The hyperfine ground state of an organic radical with 14 nuclei

A spin 1/2, S₁, has H = Σ A S₁·I (model values, MHz) with 4 × ¹⁹F (I = 1/2, A = 50), 2 × ¹³C (I = 1/2, A = 15), 4 × ¹H (I = 1/2, A = 3) and 4 × ¹H (I = 1/2, A = −10). Bound the lowest energy E₀.

Bounds are rounded outwards (lower ones down, upper ones up), term by term in the sums for δ. Errors come from the printed bounds.

E₀ is at least the sum of the minima of H's parts, and for spins a ≤ b a dot product lies between −a(b+1) and ab. Nucleus by nucleus, E₀ ≥ −4×50×(1/2)×(1/2 + 1) − 2×15×(1/2)×(1/2 + 1) − 4×3×(1/2)×(1/2 + 1) − 4×10×(1/2)×(1/2) = −191.5.

Call the groups' total spins S₂ to S₅. A star of bonds has no sign problem, so by Perron–Frobenius the ground state has each at its largest size, K = 4×1/2 = 2 for S₂, 2×1/2 = 1 for S₃, 4×1/2 = 2 for S₄ and 4×1/2 = 2 for S₅. Lieb–Mattis gives its total spin, S = |2 + 1 + 2 − 2 − 1/2| = 5/2. The collinear state gives E₀ ≤ −(1/2)×(50×2 + 15×1 + 3×2 + 10×2) = −70.5, and group by group E₀ ≥ −50×(1/2)×(2 + 1) − 15×(1/2)×(1 + 1) − 3×(1/2)×(2 + 1) − 10×(1/2)×2 = −104.5.

Slice the couplings into nested layers, each with one coupling to a sum of spins S(…):
  35 S₁·S₂ ≥ −35×(1/2)×(2 + 1) = −52.5
  12 S₁·S(2,3) ≥ −12×(1/2)×(3 + 1) = −24
  3 S₁·S(2,3,4) ≥ −3×(1/2)×(5 + 1) = −9
  −10 S₁·S₅ ≥ −10×(1/2)×2 = −10
So E₀ ≥ −95.5.

The negative couplings give at least −10, and the positive ones can be treated better. For spin 1/2 and A > 0 the ground state has every group up and the central spin down, mixed with single flip-flops. Its energy is −ΣAK/2 − δ, where the secular equation reads δ = Σ A²K/(2ΣAK + 2δ − A). Here 2ΣAK = 242 and A²K = 50²×2 = 5000, 15²×1 = 225, 3²×2 = 18. The right side falls with δ, so upper and lower bounds alternate, starting from half the largest A:
  δ ≤ 25 gives δ ≥ 5000/242 + 225/277 + 18/289 ≥ 20.66 + 0.81 + 0.06 = 21.53
  δ ≥ 21.53 gives δ ≤ 5000/235.06 + 225/270.06 + 18/282.06 ≤ 21.28 + 0.84 + 0.07 = 22.19
  δ ≤ 22.19 gives δ ≥ 5000/236.38 + 225/271.38 + 18/283.38 ≥ 21.152 + 0.829 + 0.063 = 22.044
  δ ≥ 22.044 gives δ ≤ 5000/236.088 + 225/271.088 + 18/283.088 ≤ 21.179 + 0.83 + 0.064 = 22.073
So E₀ ≥ −10 − (242/4 + 22.073) = −92.573.

From above, couple spins of sizes a and b to c (a ⊗ b → c), step by step. In a coupled state Sᵢ acts as gᵢS(X) (projection theorem), with g = 1 at first. Joining X to Y adds the energy G times the product S(X)·S(Y), where G = Σ A gᵢgⱼ over the bonds between them:
  S₁ with S₂, 1/2 ⊗ 2 → 3/2: product (3.75 − 0.75 − 6)/2 = −1.5, G = 50, energy −75; g scales by (0.75 − 1.5)/3.75 = −1/5 and 6/5.
  S(1,2) with S₃, 3/2 ⊗ 1 → 5/2: product (8.75 − 3.75 − 2)/2 = 1.5, G = 15×(−1/5) = −3, energy −4.5; g scales by (3.75 + 1.5)/8.75 = 3/5 and 2/5.
  S(1,2,3) with S₅, 5/2 ⊗ 2 → 1/2: product (0.75 − 8.75 − 6)/2 = −7, G = −10×(−3/25) = 1.2, energy −8.4; g scales by (8.75 − 7)/0.75 = 7/3 and −4/3.
  S(1,2,3,5) with S₄, 1/2 ⊗ 2 → 5/2: product (8.75 − 0.75 − 6)/2 = 1, G = 3×(−7/25) = −0.84, energy −0.84.
So E₀ ≤ −75 − 4.5 − 8.4 − 0.84 = −88.74, with S = 5/2.

Diagonalizing 74 states certifies −91.636 ≤ E₀ ≤ −91.635 MHz. Measured from the upper end, and relative to the 21.135 that it gains below the collinear state, the errors are 473% for nuclei, 61% for groups, 18% for layers, 4.4% for δ and 14% for the coupled state. At total Sᶻ = 5/2, ⟨Sᶻ⟩ ≈ −0.270 for S₁, 1.363 for S₂, 0.795 for S₃, 1.910 for S₄ and −1.299 for S₅, which add up to it apart from rounding.